Which solvable potential comes closest to a charge with two screening lengths?

In the continuum in three dimensions, H = −½∇² + V(r) in atomic units, with V(r) = −(30e^(−r) + 10e^(−10r))/r. With n radial nodes, bound the levels (n = 0, ℓ = 1), (n = 0, ℓ = 2), (n = 1, ℓ = 1) and (n = 2, ℓ = 0) by pointwise comparison with solvable potentials. Errors, in brackets, are relative to the binding energy.

Bounds are rounded outwards (lower ones down, upper ones up). Errors and the gap come from the printed numbers.

Let U be V plus the centrifugal term. If U − W ≥ c everywhere, min–max puts each level above c plus W's level, and U − W ≤ c puts it below. Each c is proved in interval arithmetic, for rounded parameters. Only some of the forms tried are listed. On each side the last is the best, leaving aside any that barely improves on a simpler one. Errors are measured from the middle of the node count's interval.

For n = 0, ℓ = 1, U = −(30e^(−r) + 10e^(−10r))/r + 1/r², and a validated node count gives −113.929 < E < −113.928.
- The Kratzer form, W = ½[s(s − 1)/r² − b/r], has the level ½[−b²/(2n + 2s)²]. With s = 1.69 and b = 54: W = 0.58305/r² − 27/r and U − W ≥ 0, tightest at r ≈ 0.074 and ∞. Adding ½[−(54/3.38)²] ≈ −127.6 gives E ≥ −128 (12%).
- The Eckart form, W = ½[s(s − 1)α²/sinh²(αr) − bα coth(αr)], has the level ½[−b²/(2n + 2s)² − α²(n + s)²] if b > 2α(n + s)². With α = 3.4, s = 1.97 and b = 75.5: W = 11.045002/sinh²(3.4r) − 128.35 coth(3.4r) and U − W ≥ 91.543, tightest at r ≈ 0.059 and 0.15. Adding ½[−(75.5/3.94)² − 6.698²] ≈ −206.031 gives E ≥ −114.49 (0.49%).
- Coulomb, with s = 2 and b = 73.7: W = 1/r² − 36.85/r and U − W ≤ 60.43, tightest at r ≈ 0.11. Adding ½[−(73.7/4)²] ≈ −169.74 gives E ≤ −109.3 (4.1%).
- Eckart, with α = 2, s = 2 and b = 75.5: W = 4/sinh²(2r) − 75.5 coth(2r) and U − W ≤ 75.61, tightest at r ≈ 0.099 and 6.6. Adding ½[−(75.5/4)² − 4²] ≈ −186.13 gives E ≤ −110.5 (3.0%).
- From above, the search found no gain from moving s away from 2 in the Coulomb form.
The gap is 3.5%. This is how far the two best curves lie from U:
r | 0.041 | 0.075 | 0.13 | 0.2 | 0.3
probability inside r | 2% | 15% | 52% | 85% | 98%
Eckart, below | 1.13 | 0.13 | 0.09 | 0.34 | 2.95
Eckart, above | 15.66 | 1.26 | 1.00 | 5.18 | 9.53

For n = 0, ℓ = 2, U = −(30e^(−r) + 10e^(−10r))/r + 3/r², and a validated node count gives −27.781 < E < −27.780.
- Eckart, with α = 1.3, s = 2.79 and b = 58.1: W = 4.2200145/sinh²(1.3r) − 37.765 coth(1.3r) and U − W ≥ 32.795, tightest at r ≈ 0.16 and 0.43. Adding ½[−(58.1/5.58)² − 3.627²] ≈ −60.784 gives E ≥ −27.99 (0.75%).
- Coulomb, with s = 3 and b = 62.2: W = 3/r² − 31.1/r and U − W ≤ 27.94, tightest at r ≈ 0.29. Adding ½[−(62.2/6)²] ≈ −53.73 gives E ≤ −25.7 (7.5%).
- Eckart, with α = 1.2, s = 3 and b = 65.4: W = 4.32/sinh²(1.2r) − 39.24 coth(1.2r) and U − W ≤ 39.43, tightest at r ≈ 0.27 and 5.0. Adding ½[−(65.4/6)² − 3.6²] ≈ −65.89 gives E ≤ −26.4 (5.0%).

For n = 1, ℓ = 1, U = −(30e^(−r) + 10e^(−10r))/r + 1/r², and a validated node count gives −31.537 < E < −31.536.
- Kratzer, with s = 1.48 and b = 48.8: W = 0.3552/r² − 24.4/r and U − W ≥ 0, tightest at r ≈ 0.10 and ∞. Adding ½[−(48.8/4.96)²] ≈ −48.4001 gives E ≥ −48.5 (54%).
- Eckart, with α = 1.9, s = 1.91 and b = 69.1: W = 3.1372705/sinh²(1.9r) − 65.645 coth(1.9r) and U − W ≥ 53.388, tightest at r ≈ 0.061 and 0.42. Adding ½[−(69.1/5.82)² − 5.529²] ≈ −85.767 gives E ≥ −32.38 (2.7%).
- Coulomb, with s = 2 and b = 62.3: W = 1/r² − 31.15/r and U − W ≤ 28.12, tightest at r ≈ 0.29. Adding ½[−(62.3/6)²] ≈ −53.91 gives E ≤ −25.7 (19%).
- Eckart, with α = 1.2, s = 2 and b = 66: W = 1.44/sinh²(1.2r) − 39.6 coth(1.2r) and U − W ≤ 39.67, tightest at r ≈ 0.25 and ∞. Adding ½[−(66/6)² − 3.6²] ≈ −66.98 gives E ≤ −27.3 (13%).

For n = 2, ℓ = 0, U = −(30e^(−r) + 10e^(−10r))/r, and a validated node count gives −33.68 < E < −33.67.
- Eckart, with α = 2.4, s = 0.98 and b = 77.2: W = −0.056448/sinh²(2.4r) − 92.64 coth(2.4r) and U − W ≥ 73.76, tightest at r ≈ 0.015 and 0.38. Adding ½[−(77.2/5.96)² − 7.152²] ≈ −109.47 gives E ≥ −35.8 (6.3%).
- Coulomb, with s = 1 and b = 62.4: W = −31.2/r and U − W ≤ 28.29, tightest at r ≈ 0.29. Adding ½[−(62.4/6)²] ≈ −54.08 gives E ≤ −25.7 (24%).
- Eckart, with α = 1.2, s = 1 and b = 66.3: W = −39.78 coth(1.2r) and U − W ≤ 39.82, tightest at r ≈ 0.24 and ∞. Adding ½[−(66.3/6)² − 3.6²] ≈ −67.53 gives E ≤ −27.7 (18%).

By these comparisons, the step from (n = 0, ℓ = 1) up to (n = 2, ℓ = 0) is between 74 and 87, which proves their order.